Alignment of CS₂ in 6 GW/cm²

Treat CS₂ as a rigid linear rotor with B = 3.277 GHz. A nonresonant laser of 6 GW/cm², polarized linearly, acts on its polarizability anisotropy of 8.3 Å³ (B3LYP/def2-TZVPPD). The coupling is 0.3163 GHz per Å³·GW/cm². In units of B, rounded, with constants dropped and nuclear spin ignored,

H = J² − 4.81 cos²θ,

where θ is the angle between axis and field. The angular momentum J has projection M = 2 on the field. Bound the lowest energy E in this sector, and its ⟨cos²θ⟩. All claims are about this model, not about experiment.

Bounds, including derived ones and the tabulated min U and max U, are rounded outwards (lower ones down, upper ones up). Slacks come from the printed numbers.

Put c = cos θ and write the state's θ dependence as (1 − c²)f(c). Then H takes f to −(1 − c²)f″ + 6cf′ + (6 − 4.81c²)f. Dropping the derivatives gives E ≥ 1.19, from c = −1. The field-free state f = 1 has ⟨c⟩ = 0 and ⟨c²⟩ = 1/7, so E ≤ 5.31286.

For f = exp(∫W dc) the local energy is

U = 6 − 4.81c² + 6cW − (1 − c²)(W′ + W²),

and Barta's inequalities put E between its least and greatest values on [−1, 1]. The least is concave in W, so finding a good polynomial W is a convex problem.

W = 0.74c gives U = 5.26 − 0.1776c² + 0.5476c⁴, with minima 5.2456 at c = ±0.4.

W = 0.7365c − 0.0578c³ gives U ≈ 5.2635 − 0.023532c² + 0.107372c⁴ − 0.08848c⁶ + 0.003341c⁸, with minima 5.26206 at c = ±0.36 and 5.26220 at c = ±1.

W = 0.7364524c − 0.06549c³ + 0.00848c⁵ gives U ≈ 5.2635476 − 0.00072534c² + 0.00701267c⁴ − 0.01995971c⁶ + 0.01788988c⁸ − 0.00118262c¹⁰ + 7.191×10⁻⁵ c¹², with minima 5.2635248 at c = ±0.27 and 5.2635246 at c = ±0.72.

In the table, Ritz's upper bound uses a polynomial f of one degree more than W. Degree 25 gives E ≤ 5.26355058, which is 0.0493 below the field-free state's energy. Slack is the distance from min U up to that bound, relative to 0.0493. The moments are those of the dual optimum, an uncertified distribution on the lowest points of U.

degree of W | min U | slack | max U | Ritz | ⟨c²⟩ | time
1 | 5.245 | 38% | 5.63 | 5.26368 | 0.173 | 40 ms
3 | 5.2620 | 3.1% | 5.2701 | 5.26355065 | 0.165 | 60 ms
5 | 5.263524 | 0.054% | 5.2667 | 5.26355058 | 0.164 | 100 ms
7 | 5.2635486 | 0.0040% | 5.263591 | 5.26355058 | 0.164 | 100 ms

The state of degree 25 has ⟨c²⟩ = 0.164. Altogether 5.2635486 ≤ E ≤ 5.26355058, or about 17.25 GHz for CS₂. Ritz's bound is at least as close as Barta's in every row.

E is concave in the coupling x = 4.81 of cos²θ, with slope −⟨cos²θ⟩. Lower bounds on either side (each from its own W), with the Ritz bound at x (rounded up), therefore enclose the slope. W of degree 1 gives E ≥ 5.73 at x = 1.81 and E ≥ 4.68 at 7.81, so (5.73 − 5.27)/3 ≤ ⟨cos²θ⟩ ≤ (5.27 − 4.68)/3, or 0.153 ≤ ⟨cos²θ⟩ ≤ 0.197. W of degree 3 gives E ≥ 5.4246 at x = 3.81 and E ≥ 5.0938 at 5.81, so (5.4246 − 5.2636)/1 ≤ ⟨cos²θ⟩ ≤ (5.2636 − 5.0938)/1, or 0.1610 ≤ ⟨cos²θ⟩ ≤ 0.1698. W of degree 7 gives E ≥ 5.2684763 at x = 4.78 and E ≥ 5.2586163 at 4.84, so (5.2684763 − 5.2635506)/0.03 ≤ ⟨cos²θ⟩ ≤ (5.2635506 − 5.2586163)/0.03, or 0.16419 ≤ ⟨cos²θ⟩ ≤ 0.16448.

Gaps and ratios use the printed bounds unless stated. Intermediate decimals and uncertified values are each rounded from full precision. The final lower bound is the table's at degree 7.